Landau levels with both Rashba and Dresselhaus coupling

An electron in the continuum plane has H = ½π² + 0.2(σ_xπ_y − σ_yπ_x) + 0.1(σ_xπ_x − σ_yπ_y) + ½σ_z, with π = p + ½(−y, x) for a field B = 1, Pauli matrices σ and ħ = m = e = 1. With n the Landau index, the parity (−1)ⁿσ_z is conserved. Enclose E, the third Landau level of parity +1.

Bounds, including intermediate ones, are rounded outwards (lower ones down, upper ones up). Relative gaps come from the printed numbers.

The state (n, σ_z) has energy (n + ½) + ½σ_z. The Rashba term joins (n, ↑) to (n + 1, ↓), with the squared element 2·1·0.2²(n + 1) = 0.08(n + 1). The Dresselhaus term joins (n, ↓) to (n + 1, ↑), with 0.02(n + 1). The sector is a chain with energies aᵢ and bonds bᵢ from i to i + 1:
i | n, spin | aᵢ | bᵢ²
0 | 0, ↑ | 1 | 0.08
1 | 1, ↓ | 1 | 0.04
2 | 2, ↑ | 3 | 0.24
3 | 3, ↓ | 3 | 0.08
4 | 4, ↑ | 5 | 0.4
5 | 5, ↓ | 5 | 0.12
6 | 6, ↑ | 7 | 0.56
7 | 7, ↓ | 7 | 0.16

Cutting the chain gives upper bounds. For lower bounds, Cauchy–Schwarz trades each bond b of the tail for shifts −w and −b²/w of its two sites. If the tail then stays above ε, there are at most as many levels below ε as negative pivots dᵢ = aᵢ − ε − bᵢ²/dᵢ₊₁.

Keep 3 sites, with w alternating between 0.53 and 0.041 from b₂ on. Site 3 becomes 3 − 0.041 − 0.24/0.53 ≥ 2.50, and site 4 becomes 5 − 0.53 − 0.08/0.041 ≥ 2.51. Every two sites these rise by 1.7 and 1.0. At ε = 2.49:
  d₂ = 0.51 − 0.53 ≈ −0.0200
  d₁ = −1.49 + 0.04/0.0200 ≈ 0.510
  d₀ = −1.49 − 0.08/0.510 ≈ −1.6
With two negative pivots, E ≥ 2.49. The plain cut at ε = 3.03 has
  d₂ = −0.03
  d₁ = −2.03 + 0.04/0.0300 ≈ −0.697
  d₀ = −2.03 + 0.08/0.697 ≈ −1.9
With three negative pivots, E ≤ 3.03.

Keep 6 sites, with w alternating between 0.028 and 0.13 from b₅ on. Site 6 becomes 7 − 0.13 − 0.12/0.028 ≥ 2.584285, and site 7 becomes 7 − 0.028 − 0.56/0.13 ≥ 2.664307. Every two sites these rise by 0.57 and 0.77. At ε = 2.505743:
  d₅ = 2.494257 − 0.028 ≈ 2.4663
  d₄ = 2.494257 − 0.4/2.4663 ≈ 2.33207
  d₃ = 0.494257 − 0.08/2.33207 ≈ 0.4599527
  d₂ = 0.494257 − 0.24/0.4599527 ≈ −0.0275358
  d₁ = −1.505743 + 0.04/0.0275358 ≈ −0.053089
  d₀ = −1.505743 + 0.08/0.053089 ≈ 0.0012
With two negative pivots, E ≥ 2.505743. The plain cut at ε = 2.505758 has
  d₅ = 2.494242
  d₄ = 2.494242 − 0.4/2.494242 ≈ 2.333872637
  d₃ = 0.494242 − 0.08/2.333872637 ≈ 0.4599642083
  d₂ = 0.494242 − 0.24/0.4599642083 ≈ −0.027537729
  d₁ = −1.505758 + 0.04/0.027537729 ≈ −0.0532054
  d₀ = −1.505758 + 0.08/0.0532054 ≈ −0.0022
With three negative pivots, E ≤ 2.505758.

In exact arithmetic, with gaps relative to the cyclotron energy 1:
sites | first w | lower | upper | relative gap | seconds
3 | 0.53 | 2.49 | 3.03 | 0.54 | 0.04
4 | 0.035 | 2.505 | 2.524 | 0.019 | 0.04
5 | 0.17 | 2.5056 | 2.5070 | 0.0014 | 0.03
6 | 0.028 | 2.505743 | 2.505758 | 1.5e-5 | 0.03
8 | 0.026 | 2.5057436272 | 2.5057436296 | 2.4e-9 | 0.03

The eigenstate's weights on sites 0 to 5 are about 3.1e-4, 0.0087, 0.4604, 0.5223, 0.0077 and 5.1e-4 (uncertified). They give ⟨σ_z⟩ ≈ −0.063.

The first three levels of each parity:
parity | level | lower | upper
+1 | 1 | 0.70786 | 0.70787
+1 | 2 | 1.27053 | 1.27054
+1 | 3 | 2.50574 | 2.50575
−1 | 1 | −0.01037 | −0.01036
−1 | 2 | 1.59260 | 1.59261
−1 | 3 | 2.38379 | 2.38380
The ground level has parity −1, and the first gap lies between 0.71822 and 0.71824, against 1 without spin–orbit coupling.